Forces and potentials from energy bounds for ¹A′ and ³A′ in He₂H³⁺ (triangle with sides R and 3R/2 at 90°, R = 1.25 bohr)

Two electrons move in the continuum around fixed nuclei: He(1) is a distance R from H and He(2) is 3R/2 from it, at an angle of 90°, where R = 1.25. In atomic units Ĥ = h₁ + h₂ + 1/r₁₂, with h = −∇²/2 − 2/r_He(1) − 1/r_H − 2/r_He(2). Energies omit the nuclear repulsion, 2/1.25 + 2/1.875 + 4/2.253 ≈ 4.442. The point group is Cs, with He(1) at (1.06, 0, 0), H at (0.18, −0.88, 0) and He(2) at (−1.15, 0.44, 0). In each of the sectors ¹A′ (totally symmetric) and ³A′, the levels are E₀ ≤ E₁ ≤ …, with each multiplet counted once. What does an enclosure of E₀ prove about the exact state?

Bounds are rounded outwards (lower ones and ρ down, upper ones up), and the factor 2λ + 2c − s is rounded up. Relative widths come from the printed numbers.

Certified lower bounds on the levels of h include −3.833 (1a′), −3.367 (2a′) and −2.297 (3a′). Their sums bound the levels of Ĥ, as the repulsion is positive. Bazley's projection, 1/r₁₂ ≥ (Q r₁₂ Q)⁻¹ with Q spanned by the pairs of 25 orbitals, restores part of it:

sector | some low configurations without repulsion | Bazley's E₀ ≥ | Bazley's E₁ ≥
¹A′ | (1a′)² −7.666, 1a′ 2a′ −7.200, (2a′)² −6.734 | −6.898 | −6.332
³A′ | 1a′ 2a′ −7.200, 1a′ 3a′ −6.130, 2a′ 3a′ −5.664 | −6.721 | −5.555

A normalized ψ of K correlated Gaussians has λ = ⟨Ĥ⟩ and r = (Ĥ − λ)ψ. Even with half its kinetic energy, h is certified to stay above −6.3. So with T the electrons' kinetic energy and any s > 0, Ĥ + c ≥ (T + s)/2 for c = 12.6 + s/2. Given ρ ≤ E₁ and μ ≥ ⟨r|(Ĥ + c)⁻¹|r⟩, the weighted Temple inequality bounds λ − E₀ by ε = μ(ρ + c)/(ρ − λ). Where Bazley's bound on E₀ is closer, ε is the distance to that. The part χ of ψ orthogonal to the exact state lies above ρ and has ⟨χ|Ĥ − E₀|χ⟩ ≤ ε, so ‖χ‖² ≤ b = ε/(ρ − λ) and ⟨χ|T|χ⟩ ≤ τ = 2ε + (2λ + 2c − s)b. By hydrogen's inequality ⟨χ|1/r|χ⟩ ≤ ‖χ‖‖∇χ‖, its 1/r₁₂ is at most √(bτ), and its Σ1/r over both electrons twice that. For an operator A ≥ 0, √⟨A⟩ obeys the triangle inequality, so the exact mean lies between the two values (√⟨ψ|A|ψ⟩ ± √⟨χ|A|χ⟩)², once the larger is divided by 1 − b. Each step is rounded outwards, with μ covering the rounding of λ, and each ± has one more unit in its last digit for the rounding of the root before it.

¹A′ has ρ = −6.332, s = 2 and c = 13.6. Some smaller bases give:

K | λ | μ | ε | b | τ | √(T in ψ) ± √τ | exact T
32 | −6.871 | 0.00804 | 0.027 | 0.0501 | 0.629 | 1.850 ± 0.795 | [1.1, 7.4]
64 | −6.8740 | 0.00120 | 0.0161 | 0.0298 | 0.374 | 1.850 ± 0.613 | [1.5, 6.3]
128 | −6.87446 | 0.000136 | 0.00183 | 0.00338 | 0.0424 | 1.850 ± 0.207 | [2.6, 4.3]

At K = 256 (54 s), λ = −6.874514 and μ = 1.46×10⁻⁵. Rounding up, ε = 0.000196, b = 0.000196/0.542514 = 0.000362, τ = 2·0.000196 + 11.46·0.000362 = 0.00455 and √(bτ) = 0.00129.

A | mean in ψ | its root ± √(bound in χ) | exact mean | relative width
T | 3.42268 | 1.8500 ± 0.0676 | [3.17, 3.68] | 15%
1/r₁₂ | 0.61440 | 0.7838 ± 0.0361 | [0.55, 0.68] | 21%
Σ1/r_He(1) | 2.50142 | 1.5816 ± 0.0509 | [2.34, 2.67] | 13%
Σ1/r_H | 1.64331 | 1.2819 ± 0.0509 | [1.51, 1.78] | 16%
Σ1/r_He(2) | 2.13273 | 1.4604 ± 0.0509 | [1.98, 2.29] | 15%

³A′ has ρ = −5.555, s = 2 and c = 13.6. Some smaller bases give:

K | λ | μ | ε | b | τ | √(T in ψ) ± √τ | exact T
32 | −6.7091 | 0.00314 | 0.0119 | 0.0104 | 0.147 | 2.035 ± 0.385 | [2.7, 6.0]
64 | −6.71026 | 0.000463 | 0.00323 | 0.00280 | 0.0395 | 2.035 ± 0.200 | [3.3, 5.1]
128 | −6.710420 | 5.48×10⁻⁵ | 0.000382 | 0.000331 | 0.00467 | 2.0349 ± 0.0685 | [3.86, 4.43]

At K = 256 (55 s), λ = −6.7104377 and μ = 5.87×10⁻⁶. Rounding up, ε = 0.0000409, b = 0.0000409/1.1554377 = 3.54×10⁻⁵, τ = 2·0.0000409 + 11.78·3.54×10⁻⁵ = 0.000499 and √(bτ) = 0.000133.

A | mean in ψ | its root ± √(bound in χ) | exact mean | relative width
T | 4.14076 | 2.0349 ± 0.0225 | [4.04, 4.24] | 4.8%
1/r₁₂ | 0.47209 | 0.6871 ± 0.0117 | [0.456, 0.489] | 7.0%
Σ1/r_He(1) | 2.44532 | 1.5638 ± 0.0165 | [2.39, 2.50] | 4.5%
Σ1/r_H | 1.48919 | 1.2203 ± 0.0165 | [1.449, 1.530] | 5.4%
Σ1/r_He(2) | 2.47173 | 1.5722 ± 0.0165 | [2.42, 2.53] | 4.5%

The total energy E is E₀ ∈ [λ − ε, λ] plus the centres' own [4.4417, 4.4418]. The virial theorem gives the force on a uniform stretch, −R dE/dR = E + ⟨T⟩:

state | E | E + ⟨T⟩ | dE/dR | the frame tends to
¹A′ | [−2.4331, −2.4327] | [0.7369, 1.2473] | [−1.00, −0.58] | expand
³A′ | [−2.2688, −2.2686] | [1.7712, 1.9714] | [−1.58, −1.41] | expand

The exact means are ordered (with overlapping ones in braces) as follows.
T: ¹A′ < ³A′
1/r₁₂: ³A′ < ¹A′
Σ1/r_He(1): {¹A′, ³A′}
Σ1/r_H: {³A′, ¹A′}
Σ1/r_He(2): ¹A′ < ³A′